Lowest level of an octomino with free, repulsive and attractive walls

· A · · ·
B C D E F
· G H · ·

In the union of these 8 unit squares, a particle has the energy ∫|∇ψ|² + ∮αψ², so that ∂ψ/∂n + αψ = 0 on the boundary. Here α = −1 along the left of A and the top of DEF; α = 5 along the bottom of B, the top of B and the right of A; and α = 0 (free, or Neumann) on every other wall. Bound the lowest eigenvalue λ, in the continuum, and decide its sign. Also bound s = ∫ψ² over the walls with α = −1, for the normalized ground state.

Bounds are rounded outwards (lower ones down, upper ones up). Gaps and the bounds on s come from the printed numbers.

A constant ψ gives λ ≤ (5×3 − 1×4)/8 = 11/8. Along a straight run of squares, the energy per unit probability is at least the lowest level of an interval with the same length and end coefficients.

direction | runs | length | α at the ends | level ≥
along x | A | 1 | −1, 5 | −0.436
along x | BCDEF | 5 | 0, 0 | 0
along x | GH | 2 | 0, 0 | 0
along y | ACG | 3 | 0, 0 | 0
along y | B | 1 | 5, 5 | 5.218
along y | DH | 2 | −1, 0 | −1.067
along y | E, F | 1 | −1, 0 | −1.440

No square's two runs are cheaper than E's, so slicing gives λ ≥ −1.44.

From above, try a piecewise bilinear ψ with these corner values:

 ·  1  0  ·  ·  ·
 0  0  1 10 16 19
 0  0  2  4  9 10
 ·  1  1  1  ·  ·

Summed over A to H, ∫|∇ψ|² = (4 + 0 + 16 + 268 + 436 + 412 + 10 + 34)/6 = 590/3 and ∫ψ² = (10 + 0 + 28 + 772 + 3640 + 6766 + 40 + 160)/36 = 2854/9. The integral of ψ² is 1549/3 where α = −1 and 1/3 where α = 5. So λ ≤ −1431/1427 ≤ −1.002.

Hersch's method gives each shared edge its own number p, and adds p∫ψ² over that edge to the energy on one side and −p∫ψ² on the other, which changes nothing in total. Each square then separates into intervals with these Robin coefficients at their ends (α at walls), and λ is at least the lowest square's level. The table gives each interval's two coefficients and its ground state, with rounded constants and coordinates measured within the square, and adds up the exact levels, each rounded down.

square | x ends: ground state | y ends: ground state | level ≥
A | (−1, 5): sinh(0.660(1−x) + 0.13) | (−0.61, 0): cosh(0.870(1−y)) | −0.436 − 0.757 = −1.193
B | (0, −2.5): cosh(2.53x) | (5, 5): sin(2.28y + 0.43) | −6.411 + 5.218 = −1.193
C | (2.5, −1.5): sinh(1.46x + 0.67) | (0.41, 0.61): cos(0.965y − 0.40) | −2.126 + 0.931 = −1.195
D | (1.5, −0.72): sinh(0.489x + 0.34) | (1.12, −1): sinh(0.982y + 1.4) | −0.239 − 0.964 = −1.203
E | (0.72, −0.26): cos(0.486x − 0.98) | (0, −1): cosh(1.20y) | 0.236 − 1.440 = −1.204
F | (0.26, 0): cos(0.489(1−x)) | (0, −1): cosh(1.20y) | 0.238 − 1.440 = −1.202
G | (0, −0.59): cosh(0.852x) | (0, −0.41): cosh(0.687y) | −0.727 − 0.473 = −1.200
H | (0.59, 0): cos(0.700(1−x)) | (0, −1.12): cosh(1.30y) | 0.490 − 1.690 = −1.200

Hence λ ≥ −1.204, set by E. Subdividing tightens this. Each row below uses the optimal p on its grid for the lower bound, and Rayleigh–Ritz with piecewise biquadratic functions for the upper one. The best trial state's kinetic energy is 0.802. Graded parts grow as 1:3:5:… from both ends.

parts per side | numbers p | functions | lower | upper | gap/kinetic energy | time
1 | 8 | 49 | −1.202 | −1.167 | 4.4% | 5 ms
2 equal | 48 | 161 | −1.189 | −1.173 | 2.0% | 10 ms
4 graded | 224 | 577 | −1.1806 | −1.1766 | 0.50% | 20 ms
8 graded | 960 | 2177 | −1.1782 | −1.1771 | 0.14% | 70 ms
16 graded | 3968 | 8449 | −1.17753 | −1.17725 | 0.035% | 0.4 s

The attraction pulls λ below zero, which the bilinear trial state is the first to prove.

If α = −1 is changed to β, the old ground state shows that the new level is at most −1.17725 + (β + 1)s.

β | lower | upper | hence
−1.5 | −2.3669 | −2.3664 | s ≤ 2.38
−1.1 | −1.3835 | −1.3829 | s ≤ 2.07
−0.9 | −0.98654 | −0.98606 | s ≥ 1.90
−0.5 | −0.35430 | −0.35379 | s ≥ 1.64

The best biquadratic trial state has s = 1.98, with 99.9% along the top of DEF and 0.1% along the left of A.